The Hartree–Fock weight in 4-aminophenol, from energy moments

4-Aminophenol, C₆H₇NO, is the planar ring C(OH)–CH–CH–C(NH₂)–CH–CH, numbered 1 to 6 in that order, with O7 on C1 and N8 on C4. The ring atoms lie on a circle in the yz plane, with z pointing from its centre to C1 and numbers increasing from +z towards +y, and outside bonds are radial (120° angles within substituents, O–H turned towards the next ring atom). It has C1–C2 = 1.41, C2–C3 = 1.40, C3–C4 = 1.41, C4–C5 = 1.41, C5–C6 = 1.40, C6–C1 = 1.39, C1–O7 = 1.36, C4–N8 = 1.39, O–H = 0.97, C–H = 1.09 and N–H = 1.01 Å. Ĥ is the Coulomb Hamiltonian of 10 π electrons (48 more are frozen) in 8 orbitals: π₁² π₂² π₃² π₄² π₅² of Hartree–Fock (RHF) in cc-pVDZ, and the 3 virtual π combinations closest to the STO-3G space. Its rounded integrals define a finite-basis problem, not the continuum one. Energies are in mEh, with totals counted from E(RHF) = −360.609 Eh. The Fock levels are π₁ −573 (59% on O7), π₂ −513 (34% on N8), π₃ −416 (39% on N8), π₄ −335, π₅ −260, π₆ 239 (28% on C2), π₇ 272 (34% on C4) and π₈ 476 (19% on C4). Percentages are uncertified weights of orbitals on atoms and, below, of vectors in excitations i → a of the RHF determinant (only the largest are listed).

ψ is the lowest of 1176 ¹A′ states (in Cs), with energy E₀. Bound w = |⟨Φ|ψ⟩|², for the RHF determinant Φ, from its Lanczos coefficients a_k (diagonal) and b_k, which encode its energy moments, and a sharp floor under the second level. Bounds are rounded outwards. Widths are taken from the printed bounds; other table entries, intermediate steps and diagnostics use unrounded values.

As exceptions, (V/D)², the share of the variance and the share of the slack come from the printed numbers.

The second ¹A′ level (54% π₅ → π₆), rounded down, is β = 166. A verified Cholesky factorization of Ĥ − β plus a rank-one term proves that only ψ lies below it (this step needs the whole matrix, and is not timed below). So w is Φ's whole weight below 166. These are the heaviest excitations in ψ, each with the norm V and mean energy D of its part of ĤΦ, and the first-order weight (V/D)² (all uncertified):
excitation | coupling V | energy D | (V/D)² | weight in ψ
π₄ π₅ → π₆ π₇ | 90 | 735 | 0.015 | 0.021
π₄² → π₆² | 80 | 663 | 0.015 | 0.016
π₅² → π₇² | 65 | 635 | 0.010 | 0.012
π₃ π₄ → π₆ π₈ | 60 | 1130 | 0.0028 | 0.0061
π₃ π₅ → π₇ π₈ | 46 | 1151 | 0.0016 | 0.0039

Their V² make up 47% of the variance, b₁² = 228.24². With a₁ = 0, Cantelli's inequality gives w ≥ 166²/(166² + 228.24²) ≈ 0.345. Next, a₂ = 882.28, so the Ritz values are 441.14 ∓ √(441.14² + 228.24²) = −55.55 and 937.83. As E₀ is below the first, averaging (Ĥ − 937.83)² in Φ gives w ≤ (228.24² + 937.83²)/993.38² ≈ 0.945 (Gauss). For the other side, the pivots of the Lanczos matrix minus β start from d₁ = −166, with d₂ = 882.28 − 166 + 228.24²/166 = 1030.1. Closing the chain with a* = β + b₂²/d₂ = 166 + 414.08²/1030.1 = 332.5 makes β an eigenvalue, with the levels −91.5, 166 and 1140.2 (Gauss–Radau) and the lowest eigenvector (1, −0.4009, 0.3916). No spectrum with these moments has less weight below β (Chebyshev–Markov–Stieltjes), so w ≥ 1/(1 + 0.4009² + 0.3916²) ≈ 0.76.

Repeating this for 8 steps (4 ms to find a_k and b_k), the lowest levels also enclose E₀ (Lehmann, Ritz). The last column uses the uncertified w = 0.91068:
k | a_k | b_k | d_k | a* | E₀ ≥ | E₀ ≤ | w ≥ | w ≤ | width/(1 − w)
1 | 0 | 228 | −166 | −148 | −313.9 | 0 | 0.345 | 1 | 7.3
2 | 882 | 414 | 1030 | 332 | −91.6 | −55.5 | 0.761 | 0.945 | 2.1
3 | 1293 | 651 | 960 | 607 | −72.1 | −63.5 | 0.862 | 0.922 | 0.67
4 | 1806 | 736 | 1200 | 617 | −67.5 | −65.4 | 0.896 | 0.914 | 0.20
5 | 2006 | 866 | 1389 | 707 | −66.31 | −65.81 | 0.9063 | 0.9115 | 0.058
6 | 2605 | 963 | 1898 | 655 | −65.99 | −65.88 | 0.9097 | 0.9109 | 0.013
7 | 2441 | 1202 | 1786 | 975 | −65.930 | −65.899 | 0.91040 | 0.91077 | 0.0041
8 | 2573 | 1168 | 1597 | 1020 | −65.9147 | −65.9050 | 0.91058 | 0.91072 | 0.0016

At k = 3, 81% of the slack is in the lower bound, whose spectrum puts 0.084 at 166. The true second level has 5.2×10⁻⁷, and the heaviest excited levels have 0.027 at 455 (30% π₂ → π₇), 0.0065 at 479 (18% π₅² → π₆²) and 0.012 at 498 (34% π₂ → π₇), uncertified. Lowering β to 50 or −20 would leave w ≥ 0.745 or 0.367. Knowing E₀ = −65.91 would give Eckart's w ≥ 166/231.91 ≈ 0.715, and Gordon's w ≤ 1/(1 + (65.91/228.24)²) ≈ 0.924, and then [0.883, 0.913] at k = 2, [0.9044, 0.9111] at k = 3 and [0.9093, 0.9108] at k = 4.